Spectral gap of a quantum graph with ten vertices and twelve wires

The wires are BC, BD, GH, HJ of length 1; AB, DE, DF, EG of length 2; AE, AI, CG, CH of length 4. The Hamiltonian is −d²/dx², with ψ continuous and outgoing slopes that add up to zero at each vertex, so λ₁ = 0. Bound the gap λ₂. Which wire's length matters most?

Bounds are rounded outwards (lower ones down, upper ones up). Percentages and ratios come from the printed bounds.

Cutting AI, DF or HJ disconnects the graph, so rearrangement compares it only with an interval of the same length 28 (Nicaise): λ₂ ≥ π²/784 ≥ 0.0125.

From above, take ψ linear on each wire, with A = 5, B = 0, C = −2, D = −1, E = −1, F = −1, G = −4, H = −5, I = 12, J = −5.

wire | ℓ | ∫ψ′² | ∫ψ | ∫ψ²
AB | 2 | 25/2 | 5 | 50/3
AE | 4 | 9 | 8 | 28
AI | 4 | 49/4 | 34 | 916/3
BC | 1 | 4 | −1 | 4/3
BD | 1 | 1 | −1/2 | 1/3
CG | 4 | 1 | −12 | 112/3
CH | 4 | 9/4 | −14 | 52
DE | 2 | 0 | −2 | 2
DF | 2 | 0 | −2 | 2
EG | 2 | 9/2 | −5 | 14
GH | 1 | 1 | −9/2 | 61/3
HJ | 1 | 0 | −5 | 25
all | 28 | 95/2 | 1 | 1513/3

With its mean removed, λ₂ ≤ (95/2)/(1513/3 − 1²/28) = 3990/42361 ≤ 0.09420.

On all such functions, ∫ψ′² − 0.09∫ψ² has the diagonal (0.7, 2.38, 1.23, 1.85, 1.01, 0.44, 1.54, 2.07, 0.13, 0.97) and the off-diagonals −1.015 for ℓ = 1, −0.53 for ℓ = 2 and −0.31 for ℓ = 4. Of its pivots 0.700, 1.98, 0.709, 0.947, 0.248, −0.545, 2.58, 2.00, 0.087, 0.052, one is negative, so these functions' gap exceeds 0.09. The rest of a general ψ vanishes at the vertices, adds its energy without a cross term, and costs at least π²/16. By Cauchy–Schwarz, 1/λ₂ ≤ 1/0.09 + 16/π², so λ₂ ≥ 0.07854. Dividing the wires into equal elements, the same two arguments give:

length | nodes | lower | upper | width/upper | time
1 | 26 | 0.08393 | 0.08466 | 0.86% | 3 ms
1/2 | 54 | 0.08403 | 0.08422 | 0.23% | 3 ms
1/4 | 110 | 0.084060 | 0.084106 | 0.055% | 10 ms
1/8 | 222 | 0.084066 | 0.084078 | 0.014% | 50 ms

On a wire of length ℓ, a solution of energy k² is fixed by its end values, which allows an exact count. The number of levels below k² is Σ⌊kℓ/π⌋ plus the number of negative Gaussian pivots of the vertex matrix with diagonal Σ cot kℓ and off-diagonals −1/sin kℓ.

Here every kℓ is below π, so only the pivots count.

k | pivots, A to J | count
0.28994 | 2.40, 6.84, 2.44, 3.30, 0.833, −1.88, 9.13, 6.99, 0.284, 0.00027 | 1
0.28995 | 2.40, 6.84, 2.44, 3.30, 0.833, −1.89, 9.13, 6.99, 0.284, −0.00021 | 2

The count alone gives 0.0840652 ≤ λ₂ ≤ 0.0840711, and its lower bound is 6.7 times the first one. The elements' best lower bound is sharper, so in all 0.084066 ≤ λ₂ ≤ 0.0840711.

Shortening a wire cannot lower λ₂. Here each in turn loses a length of 1/2.

wire | trial ψ at its vertices | new λ₂ ≥ | new λ₂ ≤ | change of midpoint
AI | 5, 12 | 0.094251 | 0.094253 | +12%
AE | 5, −1 | 0.086432 | 0.086433 | +2.8%
AB | 5, 0 | 0.090453 | 0.090454 | +7.6%
CH | −2, −5 | 0.085680 | 0.085681 | +1.9%
EG | −1, −4 | 0.086585 | 0.086586 | +3.0%
BC | 0, −2 | 0.088467 | 0.088469 | +5.2%
CG | −2, −4 | 0.085240 | 0.085241 | +1.4%
BD | 0, −1 | 0.084189 | 0.084190 | +0.14%
GH | −4, −5 | 0.085937 | 0.085938 | +2.2%
DE | −1, −1 | 0.084135 | 0.084136 | +0.08%
DF | −1, −1 | 0.084106 | 0.084107 | +0.05%
HJ | −5, −5 | 0.085736 | 0.085737 | +2.0%

Among these, the largest rise is 12%, for AI.